Searching for the best lower bound from a fixed number of operators: one Kr–F σ bond and three lone pairs of KrF⁺ at 1.71 Å

KrF⁺, with its nuclei 1.71 Å apart along z. We keep 8 electrons in 5 localized RHF/def2-TZVP orbitals, and freeze the other 36. Filled in the mean field: 1 = py(F), 2 = px(Kr), 3 = py(Kr), 4 = σ(Kr–F). Empty: 5 = σ*(Kr–F).

Let a_p and b_p remove an up and a down electron from orbital p, and E_pq = a_p†a_q + b_p†b_q. Then H = Σ h_pq E_pq + ½ Σ (pq|rs) (E_pq E_rs − δ_qr E_ps) is defined by these rounded integrals, with h_pq = h_qp and (pq|rs) = (qp|rs) = (rs|pq). Any others are set to zero. That can drop small repulsion integrals, apart from their mean field, which we add to h. With that and the rounding, this H is only a model of the active space. Energies are in millihartree.
h11 = −4326, h22 = −3683, h33 = −3688, h44 = −4746, h55 = −3925, h13 = −72, h45 = 264
(11|11) = 920, (11|22) = 281, (11|33) = 285, (11|44) = 641, (11|55) = 574, (22|22) = 533, (22|33) = 471, (22|44) = 393, (22|55) = 398, (33|33) = 533, (33|44) = 393, (33|55) = 398, (44|44) = 701, (44|55) = 589, (55|55) = 548
(13|13) = 2, (14|14) = 36, (15|15) = 25, (23|23) = 31, (24|24) = 15, (25|25) = 21, (34|34) = 15, (35|35) = 21, (45|45) = 186
(11|13) = −3, (11|45) = −243, (22|45) = 86, (33|45) = 86, (44|13) = 8, (44|45) = −115, (55|45) = −89
(13|45) = 3, (14|15) = −26, (14|34) = 8, (14|35) = 6, (24|25) = 17, (34|35) = 17

E₀ is the lowest energy of this finite-basis H for 8 electrons with total spin 0. ⟨H⟩ is linear in the moments γ_pq = ⟨E_pq⟩ and Γ(pq|rs) = ⟨E_pq E_rs⟩ − δ_qr γ_ps, the spin-free one- and two-electron reduced density matrices (RDMs). As H is real, we can take the state to be real, with γ_pq = γ_qp and Γ(pq|rs) = Γ(rs|pq) = Γ(qp|sr). Minimizing ⟨H⟩ over all values of the moments that meet a chosen set of necessary conditions is a semidefinite program, and gives a lower bound (the variational 2-RDM method, or bootstrap).

Our operators are the excitations E_pq, the triplet excitations M_pq = √6 b_p†a_q, the singlet pairs S_pq = b_q a_p + b_p a_q, the triplet pairs T_pq = √6 a_q a_p, the hole pairs S† and T†, and c_p = √2 a_p and c†. The square roots only clear fractions. Averaging a state over all directions of its spin leaves γ and Γ unchanged, so we always do so, for trial states too. Then γ and Γ determine the averages of our operators' products. Normal ordering gives
⟨E_pq†E_rs⟩ = δ_pr γ_qs + Γ(qp|rs)
⟨M_pq†M_rs⟩ = 3δ_pr γ_qs − Γ(qp|rs) − 2Γ(qs|rp)
⟨S_pq†S_rs⟩ = Γ(pr|qs) + Γ(ps|qr)
⟨T_pq†T_rs⟩ = Γ(pr|qs) − Γ(ps|qr)
For holes, add 2δ_pq w_rs + 2δ_rs w_pq − δ_ps w_rq − δ_rq w_ps to each Γ(pq|rs), where w = δ − γ.

The N-representability conditions that we impose are:
- Sum rules, two for the number of electrons and one for the total spin: R = Σ γ_pp − 8, R_pq = Σ_r Γ(pq|rr) − 7γ_pq and V_pq = Σ_r Γ(pr|rq) + 2γ_pq are zero.
- Box bounds: 0 ≤ γ_pp ≤ 2, 0 ≤ Γ(pp|qq) ≤ 4, and any other γ is within ±1 and Γ within ±2.
- ⟨A†A⟩ ≥ 0 for each single operator A above.
- The square O†O has ⟨O†O⟩ ≥ 0 for every real combination O of the operators in a chosen basis, so that their moment matrix ⟨A†B⟩ is positive semidefinite. It has a block for each type of operator, and the constant 1 counts as type E. Complete blocks give the P (S, T), Q (S†, T†) and G (E, M) conditions. With only two holes, Q alone would already be exact.

This H is small enough to diagonalize, so we do that first. To make a trial state, we take the main kets of the exact lowest state, and optimize and round their amplitudes. This trial state, which we don't normalize, gives an upper bound. In its kets, pq creates the singlet pair a_p†b_q† + a_q†b_p†, and pp creates a_p†b_p†.
ψ = 50|11 22 33 44⟩ − 7|11 22 33 55⟩ − |11 22 44 55⟩ − |11 33 44 55⟩ − |22 33 44 55⟩
Its energy is U ≈ −20569.140, and its correlation energy, counted from its first ket, is 28. The orbitals hold 2.00, 2.00, 2.00, 1.96 and 0.04 electrons. By the gap we mean U minus the lower bound, and by a gain or loss a rise or fall of the lower bound. We also solve with complete blocks beforehand, and use that bound and E₀ to judge our progress and decide when to stop.

We start with the operators that come nearest to annihilating ψ, those whose ⟨A†A⟩ in ψ is under 0.1 times its average over all states with this number and spin:
Block E: all but the constant, E11, E22, E33, E44, E51, E52, E53 and E54
Block M: all but M41, M42, M43, M45, M51, M52, M53 and M54
Block S: S15, S25, S35, S45, S55
Block S†: all but S44† and S55†
Block T: T15, T25, T35, T45
Block c: c5
Block c†: all but c5†
The bound is then −21376.

We may add 7 operators, and want the smallest gap. We first choose them greedily. At each step we look for single operators or small groups that would rule out the current minimizer, and shortlist them, mainly by cheap estimates that use ψ. We try each candidate by solving again, and keep the one that raises the bound most per operator. Those that we show or work through are picked afterwards: the winner, and a sample that favours large gains and violations. Choices are made before rounding, and ties or very near ties are broken arbitrarily. Gains, losses and computed bounds follow from the rounded gaps, so a very small gain or loss shows as zero. Moments, matrix entries, weights and other diagnostics are each rounded from unrounded values, so they can disagree in the last digits, or show as zero when small. Numbers are computed in floating point unless they are called proved. Proved bounds are rounded outwards, and the windows between them come from the printed numbers, as do percentages. By the minimizer we mean the optimal moments, taken near their analytic centre if they aren't unique.

The dual solution is a certificate: it writes ⟨H⟩ as the bound plus nonnegative terms, such as weighted squares. A term's slack is its value in ψ, so the slacks add up to the gap and show where the bound, or ψ, falls short. In a tight certificate, an operator's square can therefore have a large weight only if the operator nearly annihilates ψ. A certificate's split into squares isn't unique, so squares that we quote in different places can come from different splits.

Step 1. The gap is 807. We try 30 candidates, and show 7.
Terms with most slack, taking at most one from each block: 186(2 + Γ(45|45)) has 321; the square of S55† with weight 82 has 321.
(a) The minimizer has Γ(45|45) = −2 (−0.27 in ψ; coefficient 186 in ⟨H⟩, counting every term with this moment), Γ(45|54) = −1.31 (0.00 in ψ; coefficient 186 in ⟨H⟩), γ44 = 1.84 and γ55 = 1.47. For O = E45 + 0.9 E54,
⟨O†O⟩ = [γ55 + Γ(45|54)] + 0.81[γ44 + Γ(45|54)] + 1.8Γ(45|45) = 0.16 + 0.43 − 3.60 = −3.01, against 1.1 in ψ.
Adding E54 would constrain Γ(45|45), whose box-bound term has slack 321. It gains 338.
(b) The minimizer has Γ(25|25) = −2 (−0.04 in ψ; coefficient 21 in ⟨H⟩), γ22 = 1.78, Γ(22|22) = 1.56 and Γ(55|55) = 0.94. For O = S22† + S55†,
⟨O†O⟩ = [4 − 4γ22 + 2Γ(22|22)] + [4 − 4γ55 + 2Γ(55|55)] + 4Γ(25|25) = 0.00 + 0.00 − 8.00 = −8.00, against 3.8 in ψ.
Adding S55† would constrain Γ(15|15), Γ(25|25) and Γ(35|35), whose box-bound terms have slack 49 + 41 + 41 = 131. It gains 136.
Gains from other candidates: E52 → 41; M51 → 49; S11, S33 and S44 → 174; S33 → 27; T14† and T15† → 327.
We keep E54, which moves an electron from σ(Kr–F) to σ*(Kr–F).

Step 2. The gap is 469. We try 28 candidates, and show 9.
Slack in each block or other part of the certificate, leaving out any that rounds to zero: box bounds 150, single operators 275, E 43, S† 1.
(a) The minimizer has Γ(15|15) = −2 (−0.04 in ψ; coefficient 25 in ⟨H⟩), Γ(11|55) = 1.90 (0.08 in ψ), γ11 = 1.34, γ55 = 1.47 and Γ(15|51) = −0.53. For O = M15 − M51,
⟨O†O⟩ = [3γ55 − 2Γ(11|55) − Γ(15|51)] + [3γ11 − 2Γ(11|55) − Γ(15|51)] + 6Γ(15|15) = 1.14 + 0.75 − 12.00 = −10.11, against 5.6 in ψ.
Adding M51 gains 49.
(b) The minimizer has Γ(35|35) = −2 (−0.04 in ψ; coefficient 21 in ⟨H⟩), Γ(11|11) = 0.69, Γ(13|13) = 0.01, Γ(33|33) = 1.15 and Γ(55|55) = 0.94. For O = S55 + 0.8 S11 + 0.7 S33,
⟨O†O⟩ = 2Γ(55|55) + 1.28Γ(11|11) + 0.98Γ(33|33) + 3.2Γ(15|15) + 2.8Γ(35|35) + 2.24Γ(13|13) = 1.88 + 0.88 + 1.13 − 6.40 − 5.60 + 0.02 = −8.09, against 4.4 in ψ.
Adding S11 and S33 gains 63, and separately they gain 31 and 20.
(c) The minimizer has γ55 = 1.47 (0.04 in ψ) and Γ(11|45) = 2 (0.00 in ψ; coefficient −486 in ⟨H⟩). For A = T14† and B = T15†,
⟨A†A⟩ = 6 − 3γ11 − 3γ44 + Γ(11|44) − Γ(14|41) = 0
⟨A†B⟩ = −3γ45 + Γ(11|45) − Γ(14|51) = 1.93, ⟨B†B⟩ = 6 − 3γ11 − 3γ55 + Γ(11|55) − Γ(15|51) = 0
So O = A − B has ⟨O†O⟩ = −3.9, against 0 in ψ.
Adding T14† and T15† gains 318.
Gains from other candidates: the constant → 10; E51 → 67; E52 → 41; M52 → 41; M54 → 7; S55† → 144.
We keep T14† and T15†.

In tables, O combines the new operators, and perhaps some already in the basis, so that its square has a negative average at the minimizer.

Step 3. The gap is 151.4. We try 29 candidates, and show 6.
Terms with most slack: 25(2 + Γ(15|15)) has 49; 21(2 + Γ(25|25)) has 41.
The off-diagonal moments that lower the minimizer's energy most, relative to ψ, are Γ(11|45) = 0.21 (0.00 in ψ; coefficient −486 in ⟨H⟩), Γ(15|15) = −2 (−0.04 in ψ; coefficient 25 in ⟨H⟩), Γ(25|25) = −2 (−0.04 in ψ; coefficient 21 in ⟨H⟩) and Γ(35|35) = −2 (−0.04 in ψ; coefficient 21 in ⟨H⟩).
The minimizer has Γ(25|25) = −2 (−0.04 in ψ; coefficient 21 in ⟨H⟩), γ22 = 2.00, γ55 = 0.07, Γ(22|55) = 0.13 and Γ(25|52) = −0.07. For O = M25 − 0.6 M52,
⟨O†O⟩ = [3γ55 − 2Γ(22|55) − Γ(25|52)] + 0.36[3γ22 − 2Γ(22|55) − Γ(25|52)] + 3.6Γ(25|25) = 0.02 + 2.09 − 7.20 = −5.09, against 2.0 in ψ.
Adding M52 would constrain Γ(25|25), whose box-bound term has slack 41. It gains 40.1.
Other candidates:
add | O | ⟨O†O⟩ | in ψ | gain
E51 | E15 + 0.6 E51 | −1.7 | 0.66 | 45.4
M51 | M15 − 0.6 M51 | −5.1 | 2.0 | 47.2
S11 | S55 + 0.6 S11 | −3.3 | 1.4 | 47.2
S22, S33 | S55 + 0.5 S22 + 0.5 S33 | −6.0 | 1.9 | 80.2
S55† | S11† + S22† + S55† | −12 | 3.6 | 131.1
We keep S55†, which puts a singlet pair into σ*(Kr–F).

Step 4. The gap is 20.30. We try 26 candidates, and show 7.
Slack by part: single operators 7.6, E 9.3, S 2.7, S† 0.7.
Terms with most slack: the square of E45 + 0.25 E54 + … with weight 378 has 8; the square of S44† with weight 100 has 8.
(a) The minimizer has Γ(45|45) = −0.49 (−0.27 in ψ; coefficient 186 in ⟨H⟩), Γ(55|55) = 0.013 (0.041 in ψ) and Γ(44|44) = 1.88. For O = S55 + 0.2 S44,
⟨O†O⟩ = 2Γ(55|55) + 0.08Γ(44|44) + 0.8Γ(45|45) = 0.03 + 0.15 − 0.39 = −0.21, against 0.019 in ψ.
Adding S44 gains 8.68.
(b) The minimizer has γ44 = 1.940 and γ55 = 0.07. For O = S44† + 0.2 S55†,
⟨O†O⟩ = [4 − 4γ44 + 2Γ(44|44)] + 0.04[4 − 4γ55 + 2Γ(55|55)] + 0.8Γ(45|45) = 0.00 + 0.15 − 0.39 = −0.24, against 0.014 in ψ.
Adding S44† gains 20.10.
Gains from other candidates: E11 → 1.35; E22 → 1.35; E33 → 1.35; E44 → 1.36; M45 and M54 → 19.08.
We keep S44†, which puts a singlet pair into σ(Kr–F). To see why S44† and S55† go together, note that S44†|11 22 33 55⟩ = S55†|11 22 33 44⟩. These kets have amplitudes −7 and 50 in ψ, so they cancel in S44† + 0.14 S55†. Its square averages to 0 in ψ, against 0.077 for S44† alone. The new certificate has S44† in the square of S44† + 0.15 S55† + 0.07 S33† + 0.07 S22† + …, with weight 295, and its cross terms with S44† supply 175 of the coefficient 186 of Γ(45|45) in ⟨H⟩.

With 5 operators added, the bound is −20569.339 and the gap is 0.199. We stop here, because the gap is already small enough. From now on we allow only 5 operators, instead of 7.

Later choices can make earlier ones redundant, so we next try swaps. We take out each of the added operators in turn, try up to 20 likely others in its place, and list the best of them. For up to seven rounds we make the best swap, unless it gains very little. After the first round, a table may show only the best swap and a random sample of the others.

Swap 1. The gap is 0.199.
Terms with most slack: the square of S45† + 0.63 S44† + 0.33 S11† + 0.13 S22† + … with weight 194 has 0.09; the square of E34 − 0.48 E14 − 0.2 E43 + 0.18 E41 + … with weight 140 has 0.09.
take out | gap without it | put in | gap then
E54 | 0.222 | T34† | 0.187
S44† | 20.30 | S44 | 11.62
S55† | 150.6 | M51 | 102.0
T14† | 269.3 | E11 | 145.4
T15† | 269.3 | E11 | 145.4
Without E54, the minimizer has γ55 = 0.044 (0.041 in ψ). For A = T15† and B = T34†,
⟨A†A⟩ = 6 − 3γ11 − 3γ55 + Γ(11|55) − Γ(15|51) = 0
⟨A†B⟩ = Γ(13|54) − Γ(14|53) = 0.0022, ⟨B†B⟩ = 6 − 3γ33 − 3γ44 + Γ(33|44) − Γ(34|43) = 0
So O = A − B has ⟨O†O⟩ = −0.0044, against 0 in ψ.
We swap E54 for T34†.

Swap 2. The gap is 0.187.
Slack by part: E 0.108, S† 0.079.
take out | gap without it | put in | gap then
S44† | 346 | E54 | 20.20
S55† | 480 | E54 | 150.6
T14† | 268.9 | E11 | 156.1
T15† | 268.2 | E11 | 152.2
T34† | 0.222 | T35† | 0.189
These swaps would gain very little, if anything, so we stop.

A greedy search favours the blocks that it has already opened. So for each block that lacks more than 5 operators at the start, we also try filling it first, and using the others only once it stops gaining. In both stages we undo any last steps that gain little per operator. These are the operators picked, with the gap after each:
Block E first: E54 → 469; E51 → 402; E53 → 329; E52 → 248.9; E11 → 187.1.
Block M first: M45 and M54 → 463; M51 → 414; M41 → 354; M52 → 313.
Block S first: S44 → 723; S11 → 673; S33 → 633; S22 → 592; E54 → 372.
Block T first: we find no operator or small group in it that is worth adding.
Block T† first: we end with the same operators as the greedy search.
We also try a beam search, with a tighter shortlist. It extends each basis by only its most promising candidates, and keeps the best four such bases of each size, counting those with equal gaps as one. It picks these, with the gap after each: S55† → 671; S44† → 269.3; T14† and T15† → 0.222; T34† → 0.187.

We can also work downwards, by completing blocks and then repeatedly dropping the new operators that the certificate needs least, until few enough are left:
blocks completed | new operators | gap with them all | left after pruning | gap
all | 50 | 0.185 | S44†, S55†, T14†, T15†, T45† | 0.222
We also try completing block E, block M, block S, block T or block T†, but even that doesn't beat the greedy choice, so we don't prune them.

The best choice that we kept is S44†, S55†, T14†, T15† and T34†, with a gap of 0.187 against the greedy 0.199. It has 4 operators in common with the greedy choice.

Completing every block, which gives all of P, Q and G, would leave a gap of 0.185. Adding the T1 and T2 conditions as well, ⟨O†O + OO†⟩ ≥ 0 for every cubic O, would leave 0.185.

For a proof in whole numbers, we take the conditions that we chose, and leave out operators or split blocks wherever that loses little. We then search for whole numbers near their sum-of-squares certificate for 40⟨H⟩, by lattice reduction and simulated annealing. Each Gram matrix Z below is given by its lower triangle. It is positive semidefinite, since in Gaussian elimination every pivot is positive, and so Σ Z_AB ⟨A†B⟩ ≥ 0.

E14: 6468
E34: 2201 4270
E35: −1184 0 598
E15: −482 −120 77 236
E41: −1024 −92 225 78 186
E43: 132 −580 −94 −15 −65 122
Pivots: 6468, 3521, 335, 199, 5.0, 8.0

M33: 264
M55: 227 230
M13: 134 77 118
Pivots: 264, 35, 8.0

S45†: 15669
S44†: −500 12720
S22†: 340 150 8421
S33†: 387 440 310 5937
S11†: −559 872 0 20 4321
S13†: 15 140 0 201 −60 1249
S55†: 20 1860 210 210 250 0 284
Pivots: 15669, 12704, 8412, 5901, 4244, 1240, 0.04

S34†: 11885
S14†: −748 11044
S35†: 3860 120 3432
S15†: 772 −3339 77 1442
Pivots: 11885, 10997, 2166, 405

S24†: 16961
S25†: 3860 5930
Pivots: 16961, 5052

T14†: 10970
T15†: −5961 6661
T34†: 1068 −652 2124
Pivots: 10970, 3422, 2019

Single squares, with |O|² = O†O: 13354|S23†|² + 3859|S12†|² + 1710|T45†|²
Sum rules: −49612 R + 6151 R11 + 1284 R22 + 4236 R33 − 2525 R44 − 840 R45 + 8706 R55 + 3607 V11 − 7466 V22 − 4658 V33 − 8895 V44 − 6360 V45 + 2376 V55
Subtract the averages of all these from 40⟨H⟩. For example, these coefficients of 40⟨H⟩ split as follows:
Γ(13|31): 80 = −118 (M) + 1249 (S†) − 1051 (sum rules)
Γ(14|41): 1440 = 6654 (E) + 11044 (S†) − 10970 (T†) − 5288 (sum rules)
Γ(23|32): 1240 = 13354 (single squares) − 12124 (sum rules) + 10 (remainder)
Γ(24|42): 600 = 16961 (S†) − 16361 (sum rules)
Γ(34|43): 600 = 4392 (E) + 11885 (S†) − 2124 (T†) − 13553 (sum rules)
Γ(45|45): 7440 = 7440 (S†)
The remainder is −822068 − 168γ33 − 54Γ(11|22) − 34Γ(22|33) + 10Γ(23|32), which by the box bounds is at least −822776.
So E₀ ≥ −822776/40. The computed bound was −20569.327, so this shorter proof gives up 0.073.

With the trial state, we have proved −20569.400 ≤ E₀ ≤ −20569.139, a window of 0.261, or 0.93% of ψ's correlation energy. Our earlier diagonalization gave E₀ ≈ −20569.325, so the lower bound is off by 0.075 and the upper by 0.186.